H₅⁴⁺ as an irregular planar cluster: a lower bound from the local energy of a combination of Slater functions

An electron moves around these fixed nuclei, with positions (x, y, z) in bohr:
  1: charge 1 at (0.5, 0.7, 0)
  2: charge 1 at (−1.1, 0.9, 0)
  3: charge 1 at (0.2, −0.6, 0)
  4: charge 1 at (−1.1, −0.8, 0)
  5: charge 1 at (1.4, −0.1, 0)
E is the ground-state energy. In atomic units, without the constant repulsion between the nuclei, H = −∇²/2 + V, where V is the sum over the nuclei of −(charge)/(distance from the nucleus). Write Δ for ∇².
A variational calculation with many Gaussians gives E ≈ −3.3533 (computed). The task is to prove a lower bound without a basis set.

Terms that are alike share a coefficient, and are written as sums:
  Σ is over all the nuclei
  Σ_A is over nucleus 1
  Σ_B is over nucleus 2
  Σ_F is over nucleus 5
  Σ_K is over the pair (1, 5), 1.2 apart
  Σ_L is over the pair (3, 4), 1.3 apart
  Σ_M is over the pair (3, 5), 1.3 apart
  Σ_N is over the pair (1, 3), 1.3 apart
  Σ_P is over the pair (2, 4), 1.7 apart
  Σ_T is over the triple (1, 3, 5)
Inside a sum, a, b and d are the electron's distances from the first, second and third nucleus. So |∇a| = 1 and Δa = 2/a, and c = ∇a·∇b is the cosine of the angle between the directions to the two nuclei. Also r² = x² + y² + z².

For a positive function P, which may have cusps but no kink across a surface, the local energy of φ = P is
  W = Hφ/φ = V − ΔP/(2P).
For any state ψ, integration by parts gives ⟨ψ|H − W|ψ⟩ = ∫|∇ψ − ψ∇φ/φ|²/2 ≥ 0, so E ≥ inf W (Barta's inequality). If P is a linear combination of fixed functions, W ≥ a given bound is one linear constraint on the coefficients for each point, so the best bound comes from linear programs, and needs no integrals. Only a few constraints are active. Adding a multiple of f to P changes W at the rate ((V − W)f − Δf/2)/P. The sum of these rates, weighted by the active constraints' Lagrange multipliers, is the rate at which the best bound starts to change, so it gives the coefficient's sign. The exception is an f that outgrows P far away, as a negative coefficient would then make P negative. Limits are for ε → 0⁺. Where W diverges, the constraint is that its leading coefficient is not negative, and the rates are those of that coefficient. The rates use the printed coefficients. Multipliers and optimized values are only computed. The multipliers add up to 1, apart from those where W diverges, and negligible ones are left out. “Proved” means that P > 0 and W ≥ the bound were verified for all configurations by interval arithmetic on boxes, with 1/r as a coordinate far away, and with each pole bounded through its coefficient. Proved bounds are rounded down, and the gaps and their percentages come from the bounds and E as printed.

Far away, W tends to −k²/2 if P falls off as exp(−kr), so the bound can only approach E if k ≤ √(−2E) ≈ 2.59. Start with equal orbitals on all the nuclei, P = Σ(exp(−2.4a)). At a nucleus, W has a pole with coefficient 2.4/P minus the charge. For one nucleus of each kind:
  nucleus 1: P ≈ 1.122, coefficient 1.139
  nucleus 2: P ≈ 1.048, coefficient 1.290
  nucleus 3: P ≈ 1.136, coefficient 1.113
  nucleus 4: P ≈ 1.067, coefficient 1.249
  nucleus 5: P ≈ 1.103, coefficient 1.176
No pole is negative, and E ≥ −4.98 is proved, which leaves a gap of 1.6 to the computed E. W is lowest at (−0.3, 0.1, 0), 0.86 from nucleus 3, which is constraint (1).

Each new term comes from a scan of simple ones, with exponents and constants sized from the variational calculation. Every candidate in turn is added, with all the coefficients roughly optimized, and is set aside if that fails or makes them very large. One of the rest is picked by how close its bound comes to the computed E, with a penalty for a long formula. The other candidates shown are sampled afterwards, favouring those that gain, but leaving out any that beat it or nearly tie. Pairs of the candidates shown are tried too, though some may be skipped. A pair is kept only if it looks clearly better than those tried that include the term picked and have no tiny coefficient. The search also tries dropping a term that it added earlier. These tries are reported only when they are adopted.

Round 1. About 230 candidates are tried for a term βf, including these:
  f = Σ_N((a + b) exp(−1.2a − 1.2b)), Δf = Σ_N((2/a − 2.4(a + b)/a + 2/b − 2.4(a + b)/b − 4.8(1 + c) + 2.88(1 + c)(a + b)) exp(−1.2a − 1.2b)). It outgrows P far away, so β ≥ 0.
  f = Σ_M((a + b) exp(−1.2a − 1.2b)), Δf = Σ_M((2/a − 2.4(a + b)/a + 2/b − 2.4(a + b)/b − 4.8(1 + c) + 2.88(1 + c)(a + b)) exp(−1.2a − 1.2b)). It outgrows P far away, so β ≥ 0.
  f = Σ_T((a + b + d) exp(−0.8a − 0.8b − 0.8d)). It outgrows P far away, so β ≥ 0.
  f = x² exp(−4√(1 + r²)), Δf = (2 + 16r²x²/(1 + r²) + 4r²x²/((1 + r²)√(1 + r²)) − 28x²/√(1 + r²)) exp(−4√(1 + r²)).
  f = Σ_L(exp(−1.2a − 2.4b)), Δf = Σ_L((−2.4/a − 4.8/b + 1.44(5 + 4c)) exp(−1.2a − 2.4b)).
With all the coefficients optimized again:
  f | rate at (1) | best β | bound
  Σ_N((a + b) exp(−1.2a − 1.2b)) | 1.0 | 6.3 | −4.14
  Σ_M((a + b) exp(−1.2a − 1.2b)) | 0.35 | 7.3 | −4.52
  Σ_T((a + b + d) exp(−0.8a − 0.8b − 0.8d)) | 0.79 | 6.3 | −4.38
  x² exp(−4√(1 + r²)) | 0.0070 | no gain (meaning under about 1% of what is left to gain)
  Σ_L(exp(−1.2a − 2.4b)) | −0.019 | no gain
Keep Σ_N((a + b) exp(−1.2a − 1.2b)), so that P = Σ(exp(−2.4a)) + β Σ_N((a + b) exp(−1.2a − 1.2b)).
With β = 6, E ≥ −4.15 is proved, which leaves a gap of 0.80.

Round 2. About 230 candidates are tried for a term γf, including these:
  f = Σ_B(exp(−4a)), Δf = Σ_B((16 − 8/a) exp(−4a)).
  f = z² exp(−4√(3 + r²)), Δf = (2 + 16r²z²/(3 + r²) + 4r²z²/((3 + r²)√(3 + r²)) − 28z²/√(3 + r²)) exp(−4√(3 + r²)).
  f = Σ_P(a² exp(−2.4b)), Δf = Σ_P((6 − 4.8a²/b + 5.76a² − 9.6ac) exp(−2.4b)). It outgrows P far away, so γ ≥ 0.
  f = exp(−2.4√(3 + r²)), Δf = (5.76r²/(3 + r²) + 2.4r²/((3 + r²)√(3 + r²)) − 7.2/√(3 + r²)) exp(−2.4√(3 + r²)).
  f = Σ_M(ab exp(−1.2a − 1.2b)), Δf = Σ_M((2a/b + 2b/a − 2.4a(2 + c) − 2.4b(2 + c) + 2c + 2.88ab(1 + c)) exp(−1.2a − 1.2b)). It outgrows P far away, so γ ≥ 0.
With all the coefficients optimized again:
  f | best γ | bound
  Σ_B(exp(−4a)) | −0.36 | −4.11
  z² exp(−4√(3 + r²)) | −370 | −4.00
  Σ_P(a² exp(−2.4b)) | no gain
  exp(−2.4√(3 + r²)) | 14 | −4.04
  Σ_M(ab exp(−1.2a − 1.2b)) | no gain
Keep z² exp(−4√(3 + r²)), so that P = Σ(exp(−2.4a)) + β Σ_N((a + b) exp(−1.2a − 1.2b)) + γz² exp(−4√(3 + r²)).
With γ = −370 and β = 5.5, E ≥ −4.01 is proved, which leaves a gap of 0.66.
At the optimum, the active constraints are:
  (1) (−1.1, 0, 0), 0.80 from nucleus 4: multiplier 0.63
  (2) (1.08, −0.03, 0), 0.33 from nucleus 5: multiplier 0.23
  (3) (−0.6, 0, 1.1), 1.4 from nucleus 4: multiplier 0.14

Round 3. So far k = 2.4. Try other values in P = Σ(exp(−ka)) + β Σ_N((a + b) exp(−0.5ka − 0.5kb)) + γz² exp(−4√(3 + r²)), optimizing the coefficients for each:
  k = 1.8: −4.25
  k = 2: −4.18
  k = 2.2: −4.06
  k = 2.4: −4.00
  k = 2.5: −4.08
So k stays at 2.4.

Round 4. About 230 candidates are tried for a term δf, including these:
  f = exp(−2.4√(3 + r²)).
  f = Σ_P(ab exp(−2a − 2b)), Δf = Σ_P((2a/b + 2b/a − 8a − 8b + 2c + 8ab − 4ac − 4bc + 8abc) exp(−2a − 2b)).
  f = Σ_K(exp(−1.2a − 1.2b)/(a + b)), Δf = Σ_K((−2.4/(a(a + b)) − 2.4/(b(a + b)) + 2.88(1 + c)/(a + b) − 2/(a(a + b)²) − 2/(b(a + b)²) + 4.8(1 + c)/(a + b)² + 4(1 + c)/(a + b)³) exp(−1.2a − 1.2b)).
  f = x² exp(−2.4√(1 + r²))/(1 + r²), Δf = (2/(1 + r²) − 16.8x²/((1 + r²)√(1 + r²)) − 14x²/(1 + r²)² + 5.76r²x²/(1 + r²)² + 12r²x²/((1 + r²)²√(1 + r²)) + 8r²x²/(1 + r²)³) exp(−2.4√(1 + r²)).
  f = x exp(−2.4√(3 + r²))/(3 + r²), Δf = (−12x/((3 + r²)√(3 + r²)) − 10x/(3 + r²)² + 5.76r²x/(3 + r²)² + 12r²x/((3 + r²)²√(3 + r²)) + 8r²x/(3 + r²)³) exp(−2.4√(3 + r²)).
With all the coefficients optimized again:
  f | rates at (1), (2), (3) | weighted sum | best δ | bound
  exp(−2.4√(3 + r²)) | 0.0076, −0.0051, 0.021 | 0.0066 | 8.6 | −3.95
  Σ_P(ab exp(−2a − 2b)) | 0.11, −0.0013, 0.013 | 0.071 | 0.98 | −3.95
  Σ_K(exp(−1.2a − 1.2b)/(a + b)) | −0.0055, 0.55, −0.0083 | 0.12 | 0.32 | −3.98
  x² exp(−2.4√(1 + r²))/(1 + r²) | 0.070, 0.013, 0.0085 | 0.048 | 2.6 | −3.92
  x exp(−2.4√(3 + r²))/(3 + r²) | −0.0058, 0.00036, −0.0050 | −0.0043 | −9.1 | −3.96
Keep x² exp(−2.4√(1 + r²))/(1 + r²), so that P = Σ(exp(−2.4a)) + β Σ_N((a + b) exp(−1.2a − 1.2b)) + γz² exp(−4√(3 + r²)) + δx² exp(−2.4√(1 + r²))/(1 + r²).
With δ = 3, γ = −300 and β = 5, E ≥ −3.94 is proved, which leaves a gap of 0.59.
At the optimum, the active constraints are:
  (1) (0.26, −0.16, 0), 0.44 from nucleus 3: multiplier 0.61
  (2) (1.06, −0.02, 0), 0.35 from nucleus 5: multiplier 0.25
  (3) (−0.5, 0, 1.1), 1.4 from nucleus 3: multiplier 0.14

Round 5. About 230 candidates are tried for a term ηf, including these:
  f = Σ_N((b − a) exp(−2.4b)), Δf = Σ_N((−2/a + 2/b − 9.6 + 4.8a/b − 5.76a + 5.76b + 4.8c) exp(−2.4b)).
  f = Σ_P(exp(−2.4b)/(1 + a)), Δf = Σ_P((−4.8/(b(1 + a)) + 5.76/(1 + a) − 2/(a(1 + a)²) + 4.8c/(1 + a)² + 2/(1 + a)³) exp(−2.4b)).
  f = Σ_P(ab exp(−1.2a − 1.2b)), Δf = Σ_P((2a/b + 2b/a − 2.4a(2 + c) − 2.4b(2 + c) + 2c + 2.88ab(1 + c)) exp(−1.2a − 1.2b)). It outgrows P far away, so η ≥ 0.
  f = Σ_A(a² exp(−4a)), Δf = Σ_A((6 − 24a + 16a²) exp(−4a)).
  f = exp(−2.4√(3 + r²)).
  f = Σ_A(a² exp(−6a)), Δf = Σ_A((6 − 36a + 36a²) exp(−6a)).
  f = Σ_N(exp(−0.48a − 1.92b)), Δf = Σ_N((−0.96/a − 3.84/b + 0.2304(17 + 8c)) exp(−0.48a − 1.92b)).
With all the coefficients optimized again:
  f | rates at (1), (2), (3) | weighted sum | best η | bound
  Σ_N((b − a) exp(−2.4b)) | 0.57, 0.11, 0.066 | 0.38 | 0.21 | −3.87
  Σ_P(exp(−2.4b)/(1 + a)) | −0.016, −0.0031, −0.018 | −0.013 | no gain
  Σ_P(ab exp(−1.2a − 1.2b)) | −0.027, −0.026, 0.23 | 0.0092 | no gain
  Σ_A(a² exp(−4a)) | 0.0012, −0.0041, −0.0088 | −0.0015 | no gain
  exp(−2.4√(3 + r²)) | 0.0028, −0.0049, 0.021 | 0.0034 | 44 | −3.83
  Σ_A(a² exp(−6a)) | −0.0062, −0.0080, −0.0025 | −0.0061 | −1.5 | −3.91
  Σ_N(exp(−0.48a − 1.92b)) | 0.32, −0.081, −0.0059 | 0.17 | 0.23 | −3.90
Keep exp(−2.4√(3 + r²)), so that P = Σ(exp(−2.4a)) + β Σ_N((a + b) exp(−1.2a − 1.2b)) + γz² exp(−4√(3 + r²)) + δx² exp(−2.4√(1 + r²))/(1 + r²) + η exp(−2.4√(3 + r²)).
With η = 40, δ = 5, γ = −300 and β = 1.2, E ≥ −3.84 is proved, which leaves a gap of 0.49.
At the optimum, the active constraints are:
  (1) (1.02, 0.15, 0), 0.45 from nucleus 5: multiplier 0.55
  (2) (0.13, −0.25, 0), 0.36 from nucleus 3: multiplier 0.34
  (3) (−0.1, 0, 1.2), 1.4 from nucleus 3: multiplier 0.11

Round 6. The term Σ_N((a + b) exp(−1.2a − 1.2b)) now adds little, as the others alone can reach −3.85.
Drop it, so that P = Σ(exp(−2.4a)) + γz² exp(−4√(3 + r²)) + δx² exp(−2.4√(1 + r²))/(1 + r²) + η exp(−2.4√(3 + r²)).
With η = 60, δ = 6.5 and γ = −340, E ≥ −3.85 is proved, which leaves a gap of 0.50.
At the optimum, the active constraints are:
  (1) (1, 0.3, 0), 0.57 from nucleus 5: multiplier 0.58
  (2) (0.07, −0.29, 0), 0.34 from nucleus 3: multiplier 0.31
  (3) (0, 0, 1.2), 1.4 from nucleus 3: multiplier 0.11

Round 7. About 230 candidates are tried for a term βf, including these:
  f = Σ_M((a² − b²) exp(−4a)), Δf = Σ_M((−24a + 8b²/a + 16a² − 16b² + 16bc) exp(−4a)).
  f = Σ_T(exp(−0.8a − 0.8b − 0.8d)).
  f = Σ_L((b² − a²) exp(−4b)), Δf = Σ_L((8a²/b − 24b − 16a² + 16ac + 16b²) exp(−4b)).
  f = Σ_K((a − b) exp(−2.4a)), Δf = Σ_K((2/a − 2/b − 9.6 + 4.8b/a + 5.76a − 5.76b + 4.8c) exp(−2.4a)).
  f = x² exp(−4√(1 + r²)).
  f = Σ_F(a exp(−2.4a)), Δf = Σ_F((2/a − 9.6 + 5.76a) exp(−2.4a)). It outgrows P far away, so β ≥ 0.
With all the coefficients optimized again:
  f | rates at (1), (2), (3) | weighted sum | best β | bound
  Σ_M((a² − b²) exp(−4a)) | 0.020, −0.50, 0.082 | −0.13 | −0.068 | −3.84
  Σ_T(exp(−0.8a − 0.8b − 0.8d)) | 0.23, 0.038, 0.0061 | 0.15 | 1.5 | −3.70
  Σ_L((b² − a²) exp(−4b)) | −0.0015, −0.0021, −0.00045 | −0.0016 | no gain
  Σ_K((a − b) exp(−2.4a)) | 0.97, 0.085, 0.047 | 0.59 | 0.14 | −3.77
  x² exp(−4√(1 + r²)) | 0.0073, −0.0097, −0.0051 | 0.00067 | 120 | −3.80
  Σ_F(a exp(−2.4a)) | 0.17, −0.072, 0.013 | 0.078 | 0.81 | −3.81
Keep Σ_T(exp(−0.8a − 0.8b − 0.8d)), so that P = Σ(exp(−2.4a)) + γz² exp(−4√(3 + r²)) + δx² exp(−2.4√(1 + r²))/(1 + r²) + η exp(−2.4√(3 + r²)) + β Σ_T(exp(−0.8a − 0.8b − 0.8d)).
With β = 1.5, η = 70, δ = 2 and γ = −400, E ≥ −3.71 is proved, which leaves a gap of 0.36.

In all, P = Σ(exp(−2.4a)) − 400z² exp(−4√(3 + r²)) + 2x² exp(−2.4√(1 + r²))/(1 + r²) + 70 exp(−2.4√(3 + r²)) + 1.5 Σ_T(exp(−0.8a − 0.8b − 0.8d))
gives E ≥ −3.71. The gap is 11% of the binding energy, −E.